Is there a gap in a qutrit chain with the moves 02 ↔ 11 ↔ 20 and 12 ↔ 21?

Each site of an infinite chain has the states |0⟩, |1⟩, |2⟩, and H = Σhᵢ, where hᵢ acts on 2 consecutive sites as P₁ + P₂ + 2P₃, with orthogonal projectors on
P₁: 2|02⟩ − |11⟩ + |20⟩
P₂: 2|12⟩ − |21⟩
P₃: the span of |01⟩, |10⟩
Bound Δ, the infimum of the positive spectrum over all finite defects and domain walls between zero-energy states.

All bounds are rounded outwards (lower ones down, upper ones up). The percentage width comes from the printed bounds, as does the percentage after “at least”, which is rounded down.

The moves conserve the count N(1) + 2N(2). Up to period 3, the repeating patterns on which no term acts are 0 and 2.

Upper bounds. H maps a finite defect in such patterns only to other shapes and positions of it, and any positive level among these is at least Δ (z is the Bloch phase per step, tried at ±1). A search of hundreds of defects for low levels gave these examples:
- …222 1 222… only hops, in steps of 1. On it 5H = 5 − 2z − 2z⁻¹. At z = 1 this is 1/5.
- …000 2 000… and …000 11 000… form a closed class, which travels in steps of 1. On it 6H = [[5+2z+2z⁻¹,−2−z⁻¹], [−2−z,25]]. At z = −1 the lowest level is (13 − √145)/6 ≤ 0.1598.
- …222 0 222… reaches more than 1000 shapes. Keeping 3, 10, 40, 200, 1000 of them, always adding the narrowest neighbour (widths up to 3, 10, 40, 200, 1000), and minimizing ⟨H²⟩/⟨H⟩, which ignores zero modes, gives Δ ≤ 0.139621, 0.139621, 0.139621, 0.139621, 0.139621, the last at z = −1.

On 3 sites, h₁+h₂ splits the strings on which it acts into connected classes:
001 (and 1 more with this spectrum): 2
002 011 020 110 200: [[4,−2,2,0,0], [−2,13,−1,0,0], [2,−1,5,−2,2], [0,0,−2,13,−1], [0,0,2,−1,1]]/6, characteristic polynomial x(x − 1)(3x − 7)(3x² − 8x + 3), eigenvalues 0, (4 − √7)/3, 1, (4 + √7)/3, 7/3
010 (and 1 more with this spectrum): 4
012 021 102 111 120 201 210: [[84,−12,0,0,0,0,0], [−12,26,0,−10,0,10,0], [0,0,80,−10,10,0,0], [0,−10,−10,10,−5,−5,0], [0,0,10,−5,29,0,−12], [0,10,0,−5,0,65,0], [0,0,0,0,−12,0,66]]/30, eigenvalues 0.110, 0.778, 0.870, 2.26, …
022 112 121 202 211 220: [[20,−10,0,10,0,0], [−10,29,−12,−5,0,0], [0,−12,30,0,−12,0], [10,−5,0,25,−10,10], [0,0,−12,−10,11,−5], [0,0,0,10,−5,5]]/30, characteristic polynomial x²(450x⁴ − 1800x³ + 2503x² − 1406x + 255), eigenvalues 0 (×2), 0.346, 0.898, 1.10, 1.65
122 212 221: [[4,−2,0], [−2,5,−2], [0,−2,1]]/5, eigenvalues 0, 3/5, 7/5

A short certificate, checked exactly, is M = 0.45{h₁,h₂} + 0.41{h₂,h₃} + 0.14{h₃,h₄} + 0.6{h₁,h₃} + 0.4{h₂,h₄} + {h₁,h₄} + ΣᵢΣ_P aᵢ(P) g(P) Pᵢ ≥ 0, where h = Σg(P) P:
projector | g | a₁, a₂, a₃, a₄ | g − Σa
P₁ | 1 | 0.25, 0.35, 0.25, 0.07 | 0.08
P₂ | 1 | 0.15, 0.45, 0.25, 0.07 | 0.08
P₃ | 2 | 0.34, 0.8, 0.6, 0.18 | 0.08
The anticommutators have total weight 1 at each distance up to 3, as in H², and farther terms commute and have products ≥ 0. So the translates of M add up to at most H² − 0.08H, and Δ ≥ 0.08.

Lower bounds. Let εₘ be the least nonzero level of m consecutive terms with open ends. Terms more than 1 apart commute, so their products are ≥ 0, and ‖h‖ ≤ 2. Squaring the block and adding its translates, as Knabe did, then gives Δ ≥ (mεₘ − 2)/(m − 1), which no length below makes positive. More flexibly, a semidefinite program makes Σᵢⱼhᵢhⱼ/(m − |i − j|) − γΣhᵢ/m + Y⊗1 − 1⊗Y ≥ 0 on the block, where Y acts on the excited states of m − 1 terms, within each class of strings that they connect. Over all translates Y cancels and only distant products are missing, so H² ≥ γH and Δ ≥ γ.
m | largest matrix | εₘ ≥ | in the class of | unknowns in Y | γ | seconds
2 | 7 | 0.1098 | 012 | 4 | fails (≈ −0.60) | 0.04
3 | 19 | 0.0893 | 0122 | 55 | 0.103 | 0.1
4 | 51 | 0.0826 | 01222 | 513 | 0.139620 | 0.3
5 | 141 | 0.0805 | 012222 | – | not run | 0.1

What mattered at m = 4. Each version of that inequality is limited by a worst block state (uncertified), whose products at distance 0, 1, … add up to about the best γ, in units of its energy. With Y = 0 it has 1, 7, 41, 51% of its energy on successive terms, whereas Y forces equal shares.
version | % of its energy in the leading parts of h | products by distance | γ
Y = 0 | P₁: 38, P₂: 31, P₃: 31 | 1.307, −1.669, 0.077, 0.002 | none
no products beyond distance 1 | P₁: 55, P₂: 45 | 1.000, −1.004 | none
full | P₁: 82, P₂: 18 | 1.000, −0.919, 0.059, ≈0 | 0.139620

So 0.139620 ≤ Δ ≤ 0.139621, a width of under 0.001% of the upper bound. The level ε₅ ≤ 0.0806, with <1, 2, 9, 39, 50% of its energy on successive terms, lies at least 42% below Δ: the ends put it inside the bulk gap.